Using the spin of an open shell in a 2-RDM bound: 5 electrons in 5 orbitals of the radical CC1[CH]C1 with its C1–C2 bond stretched to 2.70 Å

The radical C₄H₇ (SMILES CC1[CH]C1, with its heavy atoms numbered from the left), with its C1–C2 bond stretched from 1.51 to 2.70 Å. Bond lengths in Å: C4–H10 1.08. We keep 5 electrons in 5 localized ROHF/6-31G orbitals of the doublet, and freeze the other 26. Filled in the mean field: 1 = σ(C4–H10), 2 = σ(C1–C2). Half filled: 3 = sp(C3). Empty: 4 = σ*(C1–C2), 5 = σ*(C4–H10).

H = Σ h_pq E_pq + ½ Σ (pq|rs)(E_pq E_rs − δ_qr E_ps), where E_pq = a_p†a_q + b_p†b_q, and a and b annihilate up and down electrons. Our bounds are for this finite model, defined by these rounded integrals, with h_pq = h_qp, (pq|rs) = (qp|rs) = (rs|pq) and all others zero. Repulsion integrals under 5 were replaced by their mean field. All energies are in millihartree.
h11 = −1997, h22 = −1367, h33 = −1335, h44 = −1182, h55 = −1088, h12 = 49, h13 = 5, h14 = 16, h15 = −85, h23 = 77, h24 = 166, h25 = 23, h34 = 2, h35 = −34, h45 = −8
(11|11) = 680, (11|22) = 189, (11|33) = 263, (11|44) = 198, (11|55) = 635, (22|22) = 423, (22|33) = 230, (22|44) = 426, (22|55) = 189, (33|33) = 530, (33|44) = 242, (33|55) = 262, (44|44) = 461, (44|55) = 197, (55|55) = 642
(13|13) = 10, (15|15) = 155, (23|23) = 21, (24|24) = 154, (34|34) = 23, (35|35) = 8
(11|13) = −47, (11|14) = −21, (11|15) = 7, (11|23) = −23, (11|24) = −47, (11|25) = −19, (11|34) = −14, (11|35) = 24, (11|45) = −9, (22|13) = 8, (22|14) = 11, (22|15) = 24, (22|23) = 28, (22|24) = −23, (22|25) = 10, (22|34) = 27, (33|12) = −8, (33|13) = 25, (33|14) = −8, (33|15) = 28, (33|23) = −59, (33|24) = −39, (33|34) = −64, (33|35) = −32, (44|13) = 9, (44|14) = 12, (44|15) = 26, (44|23) = 26, (44|24) = −22, (44|25) = 11, (44|34) = 29, (55|13) = −43, (55|14) = −19, (55|15) = −6, (55|23) = −22, (55|24) = −47, (55|25) = −19, (55|34) = −14, (55|35) = 26, (55|45) = −9
(12|15) = −8, (12|24) = 10, (13|15) = 13, (13|35) = −6, (15|24) = −9, (15|35) = −20, (15|45) = −7, (23|24) = 28, (23|34) = 19, (23|35) = 5, (24|34) = 27, (24|45) = 9, (34|35) = 6

How cheaply can we narrow the window on the energy E of the lowest doublet, and how much comes from its spin alone? The variational 2-RDM (two-electron reduced density matrix) lower bound, or bootstrap, is a semidefinite program. Its unknowns are the one- and two-body moments (expectation values), and it minimizes ⟨H⟩ under conditions that the true state meets. The moments that it finds, the minimizer, need not be those of any state. They can be taken real, and averaged over spin rotations. For an open shell, averaging over rotations makes the program smaller but the bound weaker. We start with the sum rules ⟨N⟩ = 5, ⟨E_pq N⟩ = 5⟨E_pq⟩ and ⟨S²⟩ = ¾, and with ⟨O†O⟩ ≥ 0 for every O that removes two electrons (the P condition), adds two (Q) or moves one (G). Our plan from the start is to take the state with Sz = S in place of the average over rotations. In the first step we compare that with some cheap conditions, and then we set a target for the gap. At each later step we try further conditions, going on to larger ones, up to a limit, if none gains much. We shortlist them by their results, and from that list keep the cheapest that meets the target, or else the cheapest that gains at least half as much as the best.

For orbital 1, say, α1 = a1†a1, β1 = b1†b1, α1′ = 1 − α1, n1 = E11, m1 = 2 − n1, q1 = n1 − 1, S1 is its spin, and z1, s1 and d1 project on zero, single and double occupation. A configuration lists the number of electrons in each orbital. The upper bound comes from a trial state, here the lowest doublet eigenvector, at −5321.249. Its main configurations, with their weights rounded down, are 22100 84.8%, 20120 8.5%, 21110 4.4%, 02102 0.64%, 20210 0.47%, 21020 0.34%. Numbers are computed in floating point unless they are called proved. Proved bounds are rounded outwards. Unproved energies and gains can be off by 1 in their last digit, as we round them so that they add up. Working uses the printed numbers, an expectation value given without working uses the unrounded moments, and a 0 may be a small number rounded.

Step 1. P, Q and G give −5324.330, which leaves a gap of 3.081. We show a few of the moments, rounded, in units of 10⁻⁴. We mostly pick ones that differ a lot from the trial state's, or that a test below depends on.
moment | meaning | trial state | minimizer
m2n4 | holes in σ(C1–C2) times electrons in σ*(C1–C2) | 4072 | 4356
m2n5 | holes in σ(C1–C2) times electrons in σ*(C4–H10) | 44 | 233
n4n5 | electrons in σ*(C1–C2) times electrons in σ*(C4–H10) | 39 | 225
E43 | an electron from sp(C3) to σ*(C1–C2) | 890 | 1108
E42² | a pair from σ(C1–C2) to σ*(C1–C2) | −5431 | −5749
E32E43 | electrons from σ(C1–C2) to sp(C3) and from sp(C3) to σ*(C1–C2) | −3192 | −3651
E41E13 | electrons from σ(C4–H10) to σ*(C1–C2) and from sp(C3) to σ(C4–H10) | 9 | 35
Against the trial state, the minimizer changes the terms of H that move no electrons by +5.30. Among the others, it saves most on moving a pair from σ(C1–C2) to σ*(C1–C2) (−4.90), then an electron from sp(C3) to σ*(C1–C2) (−1.76), then an electron from σ(C1–C2) to σ*(C1–C2) (−1.70).

To find the numbered tests, we scan thousands of simple inequalities and equations at the minimizer, and pick a few that it breaks, favouring short ones with a large estimated gain. For contrast, we sometimes add one that it meets.

Erdahl's T1 condition is ⟨O†O + OO†⟩ ≥ 0 for any sum O of products of three annihilators. The three-body terms cancel.
(1) This tests the amplitude for moving an electron from σ(C1–C2) to σ*(C1–C2) with the T1 operators u = a2b3a4, v = a2b2a3 and w = a3a4b4, writing (u,v) for ⟨u†v + vu†⟩.
(u,u) = ⟨α2β3α4 + α2′β3′α4′⟩ = ⟨¼ m2 + ¼ n4 − ¼ m2q3 − ¼ m2n4 + ¼ q3n4 − ⅓ S2·S3 + ⅓ S2·S4 − ⅓ S3·S4⟩ = ¼(2463) + ¼(2428) − ¼(90) − ¼(4356) + ¼(−75) − ⅓(−200) + ⅓(92) − ⅓(−173) = 247.5
(v,v) = ⟨α2β2α3 + α2′β2′α3′⟩ = ⟨½ − ½ m2 + ½ q3 + z2 − ½ m2q3⟩ = 5000 − ½(2463) + ½(37) + 1003 − ½(90) = 4745
(w,w) = ⟨α3α4β4 + α3′α4′β4′⟩ = ⟨½ − ½ q3 − ½ n4 + d4 + ½ q3n4⟩ = 5000 − ½(37) − ½(2428) + 995 + ½(−75) = 4725
(u,v) = ⟨a4†b3†b2a3⟩ = ⟨⅙ E42 + ⅙ E42q3 + ⅓ E32E43⟩ = ⅙(17) + ⅙(53) + ⅓(−3651) ≈ −1205
(u,w) = ⟨−a3†b4†b3a2⟩ = ⟨−⅙ E42 − ⅙ E42q3 − ⅓ E32E43⟩ = −⅙(17) − ⅙(53) − ⅓(−3651) ≈ 1205
(v,w) = ⟨a4†b4†b2a2⟩ = ⟨½ E42²⟩ = ½(−5749) = −2874.5
For O = 6u + v − w, (O,O) = 36(247.5) + 4745 + 4725 + 12(−1205) − 12(1205) − 2(−2874.5) = −4791, which is impossible. The trial state gives 439.

T2 is like T1, but for products of a creator followed by two annihilators. T2′ extends T2 by letting each of its two squares add its own single annihilators, on any of the same orbitals, to O.
(2) This tests the amplitude for moving an electron from sp(C3) to σ*(C1–C2) with the T2′ operators u = E45a1, v = E31a5 and w = a1E13.
(u,u) = ⟨n5 + ½ m1n4 − ½ m1n5 − ½ n4n5 − 2 S4·S5⟩ = 171 + ½(212) − ½(329) − ½(225) − 2(6) = −12, which is already impossible
(v,v) = ⟨½ m1 + ½ n5 + ½ m1q3 − ½ m1n5 − ½ q3n5 − 2 S1·S3⟩ = ½(173) + ½(171) + ½(6) − ½(329) − ½(2) − 2(7) = −4.5, which is already impossible
(w,w) = ⟨m1 − z1 − 2 S1·S3⟩ = 173 − 82 − 2(7) = 77
(u,v) = ⟨−½ E41E13 − ½ E53E45⟩ = −½(35) − ½(8) = −21.5
(u,w) = ⟨E31E45⟩ = −17
(v,w) = ⟨−½ E13E53⟩ = −½(2) = −1
For O = 4u + 3v + w, (O,O) = 16(−12) + 9(−4.5) + 77 + 24(−21.5) + 8(−17) + 6(−1) = −813.5, which is impossible. The trial state gives 340. Mixing in 813.5/1153.5 ≈ 71% of the trial state would repair it, so alone it can close at most that much of the gap.

Three sets in braces give the orbitals for each of O's three factors. Doublet or quartet limits O to that spin.
A condition's cost is its number of Lagrange multipliers: one for an equation or inequality, and r(r + 1)/2 for each spin block with r rows, which makes 1000 for P, Q and G. Its least eigenvalue is that of its matrix at the current minimizer, in the moments' units, with a row for each distinct product of operators. Its gain is the rise in the bound when we add it and solve again.
Instead of averaging over rotations, we can take the member |ψ⟩ of the multiplet with Sz = S. Its up and down moments are then separate unknowns, the sum rules say that N↑ − 3, N↓ − 2 and S₊ = Σ a_p†b_p annihilate it, and each block has one change in Sz instead of one spin.
To search for good orbitals for a type of condition, we estimate the gains of many choices, solve with up to three of the most promising, and list the best. Other candidates may just take the orbitals of a numbered test. In all we solve with 11 conditions, and list 7.
condition | cost | least eigenvalue | gain
(2) alone | 1 | – | 0.008
T1 on {3}{2,4}{2,4} | 11 | −188 | 1.121
doublet T1 on {2,4}{2,3,4}{2,4,5} | 105 | −217 | 1.742
T1 on {2,4}{2,3,4}{2,4,5} | 115 | −217 | 2.029
T2′ on {2,4}†{2,4}{2,3,4} | 274 | −295 | 1.508
T2 on {2,3,4}†{2,4}{2,3,4} | 345 | −236 | 1.594
P, Q and G for Sz = S | 2795 | – | 2.927
Taking Sz = S gains most in this table, but we put a low cap on the others' cost. Adding all of T1 instead would gain 2.945 at a cost of 875. As planned, we take Sz = S from now on, and the gap falls to 0.154. We set a target of 0.01.

Step 2. The unit is now 10⁻⁵.
moment | meaning | trial state | minimizer
m1n4 | holes in σ(C4–H10) times electrons in σ*(C1–C2) | 461 | 2058
n4n5 | electrons in σ*(C1–C2) times electrons in σ*(C4–H10) | 391 | 1981
α3 − β3 | spin density of sp(C3) | 92670 | 92626
α4 − β4 | spin density of σ*(C1–C2) | 3640 | 3662
E51² | a pair from σ(C4–H10) to σ*(C4–H10) | −17303 | −17376

The negative eigenvalues of the whole T1 matrix, over spin orbitals, add up to −2012 in those units, with most weight on products of the orbitals 144 (15%), 225 (14%), 125 (12%) and 145 (11%). Those of T2 add up to −9199, led by 2†14 (8%), 4†25 (8%), 4†24 (6%) and 1†14 (4%).

(3) The spin of sp(C3) can couple to σ(C4–H10) only while that holds one electron, and S1·S3 is −¾ in a singlet and ¼ in a triplet. So S1·S3 ≤ ¼ s1.
⟨¼ s1 − S1·S3⟩ = ¼(94) − 16 = 7.5, so it holds. The trial state gives 27.3.

(4) This tests the amplitude for moving an electron from σ(C4–H10) to σ*(C1–C2) with the T1 operators u = a1b1b5 and v = b1a4b5.
(u,u) = ⟨α1β1β5 + α1′β1′β5′⟩ = ⟨β5 + α1′β1′ − α1′β5 − β1′β5⟩ = 802 + 777 − 767 − 789 = 23
(v,v) = ⟨β1α4β5 + β1′α4′β5′⟩ = ⟨β1′ − β1′α4 − β1′β5 + α4β5⟩ = 849 − 570 − 789 + 527 = 17
(u,v) = ⟨a4†a1β1′ − a4†a1β5⟩ = −7 − 25 = −32
For O = u + v, (O,O) = 23 + 17 + 2(−32) = −24, which is impossible. The trial state gives 53. So alone it can close at most 24/77 ≈ 31% of the gap.

(5) In a doublet, the spins of σ(C4–H10) and σ*(C4–H10) are correlated equally along every axis, since 3 S1z S5z − S1·S5 has spin 2, which can't couple ½ to ½.
⟨3 S1z S5z − S1·S5⟩ = ⟨−½ α1′α5 + ½ β1′α5 + ½ α1′β5 + a1†b5†b1a5 − ½ β1′β5⟩ = −½(786) + ½(802) + ½(767) + 0 − ½(789) = −3, which is impossible.

Braces limit O to some orbitals. We can ask that a few orbitals have a positive reduced density matrix, with only the electron numbers and spins that the other orbitals can complete. Its higher moments are new unknowns, shared with any other condition on those orbitals. Spin-resolved P, Q and G count only the part of O|ψ⟩ whose spin equals its Sz = M ≥ 0. With O′ = [S₊, O] and O″ = [S₊, O′], its squared norm is ⟨O†O⟩ − ⟨O′†O′⟩/(2M + 2) + ⟨O″†O″⟩/(2(2M + 2)(2M + 3)). The quadrupole sum rules say that all two-body operators of spin 2 have zero expectation in a doublet.
We solve with 15 conditions, and list 11.
condition | cost | least eigenvalue | gain
(4) alone | 1 | – | 0.001
(3) for every choice of orbitals | 20 | – | 0.000
quadrupole sum rules | 55 | – | 0.016
T1 on {1,4,5} | 92 | −50 | 0.008
T2 on {4,5} | 116 | −51 | 0.000
T2 on {1}†{2,4}{2,3,4} | 144 | −204 | 0.004
T2′ on {1}†{1}{2,4} | 162 | −56 | 0.001
density matrix of {1,2,5} | 205 | – | 0.034
spin-resolved P | 380 | −18 | 0.017
spin-resolved Q | 380 | −21 | 0.009
spin-resolved G | 1600 | −131 | 0.068
We keep the density matrix of {1,2,5}, and the gap falls to 0.120.

Step 3.
moment | meaning | trial state | minimizer
m1n4 | holes in σ(C4–H10) times electrons in σ*(C1–C2) | 461 | 671
n4n5 | electrons in σ*(C1–C2) times electrons in σ*(C4–H10) | 391 | 591
α3 − β3 | spin density of sp(C3) | 92670 | 92608
α4 − β4 | spin density of σ*(C1–C2) | 3640 | 3670
E51 | an electron from σ(C4–H10) to σ*(C4–H10) | −417 | −414

The negative eigenvalues of T2 add up to −3103, led by 4†15 (5%), 1†14 (5%), 1†12 (5%) and 2†15 (4%).

(6) In a doublet, the spins of σ(C1–C2) and σ*(C4–H10) are correlated equally along every axis, since 3 S2z S5z − S2·S5 has spin 2, which can't couple ½ to ½.
⟨3 S2z S5z − S2·S5⟩ = ⟨−½ α2′α5 + ½ β2′α5 + ½ α2′β5 + a2†b5†b2a5 − ½ β2′β5⟩ = −½(131) + ½(184) + ½(119) + (−5) − ½(174) = −6, which is impossible.

We solve with 13 conditions, and list 9.
condition | cost | least eigenvalue | gain
quadrupole sum rules | 55 | – | 0.013
T2 on {1,2} | 116 | 17 | 0.000
T2 on {1,2,4,5}†{3}{5} | 176 | −13 | 0.001
density matrix of {1,3,5} | 205 | – | 0.014
T2′ on {2,5}†{3}{3,5} | 216 | −7.5 | 0.000
density matrices of all pairs | 260 | – | 0.000
spin-resolved P | 380 | −13 | 0.016
spin-resolved Q | 380 | −16 | 0.007
spin-resolved G | 1600 | −56 | 0.056
We keep spin-resolved G, and the gap falls to 0.064.

Step 4. The unit is now 10⁻⁶.
moment | meaning | trial state | minimizer
m1n4 | holes in σ(C4–H10) times electrons in σ*(C1–C2) | 4610 | 6309
n4n5 | electrons in σ*(C1–C2) times electrons in σ*(C4–H10) | 3914 | 5532
α3 − β3 | spin density of sp(C3) | 926697 | 926106
α4 − β4 | spin density of σ*(C1–C2) | 36401 | 36688
E51E42 | electrons from σ(C4–H10) to σ*(C4–H10) and from σ(C1–C2) to σ*(C1–C2) | 12466 | 15704
Against the trial state, the minimizer changes the terms of H that move no electrons by +0.150. Among the others, it saves most on moving two electrons from σ(C4–H10) and σ(C1–C2) to σ*(C1–C2) and σ*(C4–H10) (−0.058), then a pair from σ(C4–H10) to σ*(C4–H10) (−0.044), then an electron from σ(C1–C2) to σ*(C1–C2) (−0.036).

The negative eigenvalues of T1 add up to −4517, led by 124 (16%), 125 (12%), 245 (10%) and 145 (9%). Those of T2 add up to −16250, led by 5†15 (6%), 5†24 (5%), 4†15 (5%) and 5†45 (4%).

(7) In a doublet, the spins of sp(C3) and σ*(C1–C2) are correlated equally along every axis, since 3 S3z S4z − S3·S4 has spin 2, which can't couple ½ to ½.
⟨3 S3z S4z − S3·S4⟩ = ⟨½ α3α4 − ½ β3α4 − ½ α3β4 + a3†b4†b3a4 + ½ β3β4⟩ = ½(98869) − ½(34927) − ½(94137) + 15051 + ½(57) = −18, which is impossible.

We solve with 18 conditions, and list 11.
condition | cost | least eigenvalue | gain
quadrupole sum rules | 55 | – | 0.008
T2 on {1,2} | 116 | 132 | 0.000
density matrix of {1,4,5} | 205 | – | 0.011
T2′ on {1,2} | 216 | 132 | 0.000
spin-resolved P | 380 | −26 | 0.002
spin-resolved Q | 380 | −37 | 0.002
T1 on {1,3,4,5} | 620 | −130 | 0.013
T2′ on {5}†{4,5}{1,2,4} | 630 | −37 | 0.000
T2 on {1,4,5} | 1422 | −60 | 0.001
T1 on {1,4}{1,2,3}{2,3,4,5} | 1572 | −472 | 0.031
T2′ on {1,3,5}†{1,2}{1,5} | 1572 | −36 | 0.001
We keep T1 on {1,4}{1,2,3}{2,3,4,5}, and the gap falls to 0.033.

Step 5. The unit is now 10⁻⁵.
moment | meaning | trial state | minimizer
m1m2 | holes in σ(C4–H10) times holes in σ(C1–C2) | 413 | 520
m2n5 | holes in σ(C1–C2) times electrons in σ*(C4–H10) | 435 | 540
α3 − β3 | spin density of sp(C3) | 92670 | 92654
α4 − β4 | spin density of σ*(C1–C2) | 3640 | 3648
E51E42 | electrons from σ(C4–H10) to σ*(C4–H10) and from σ(C1–C2) to σ*(C1–C2) | 1247 | 1488

The negative eigenvalues of T1 add up to −66, led by 245 (11%), 124 (11%), 145 (10%) and 125 (9%). Those of T2 add up to −281, led by 5†15 (7%), 3†15 (4%), 4†24 (4%) and 5†24 (4%).

We solve with 13 conditions, and list 10.
condition | cost | least eigenvalue | gain
quadrupole sum rules | 55 | – | 0.003
density matrix of {1,2,3} | 205 | – | 0.000
spin-resolved Q | 380 | −0.71 | 0.000
spin-resolved P | 380 | −0.62 | 0.000
T1 on {1,3,4,5} | 620 | −2.7 | 0.003
T2 on {1,2,3} | 1422 | 3.4 | 0.000
T2′ on {1,2,3} | 1896 | 2.0 | 0.000
T2 on {1,3,5}†{1,5}{3,4,5} | 2592 | −1.9 | 0.002
all of T1 | 2660 | −8.8 | 0.022
T2′ on {1,2,3,5}†{1,3,5}{1,3,5} | 3348 | −0.70 | 0.000
We keep all of T1, and the gap falls to 0.011.

We stop here, as the bound is within 0.03 of the exact energy.

The bound falls short of the target. All three spin-resolved conditions and the quadrupole sum rules, in place of our additions, would leave 0.070. Leaving out each addition in turn would lose 0.000, 0.008, 0.000 and 0.022. For comparison, P, Q and G for Sz = S would leave 0.020 with all of T1 at a cost of 2660, or 0.000 with all of T2′ at a cost of 36960.

For the conditions that we kept, the Lagrange multipliers write H as a constant plus terms with nonnegative expectation values (a sum-of-squares certificate, too long to print). Rounding them and the trial state, checking in exact arithmetic and rounding the result outwards proves −5321.261 ≤ E ≤ −5321.248.
Evaluating the certificate in the trial state shows where the remaining gap is, rounded so as to add up: 0.001 in P, 0.001 in Q, 0.001 in G, 0.005 in spin-resolved G and 0.003 in all of T1. The other conditions have under 0.001 each.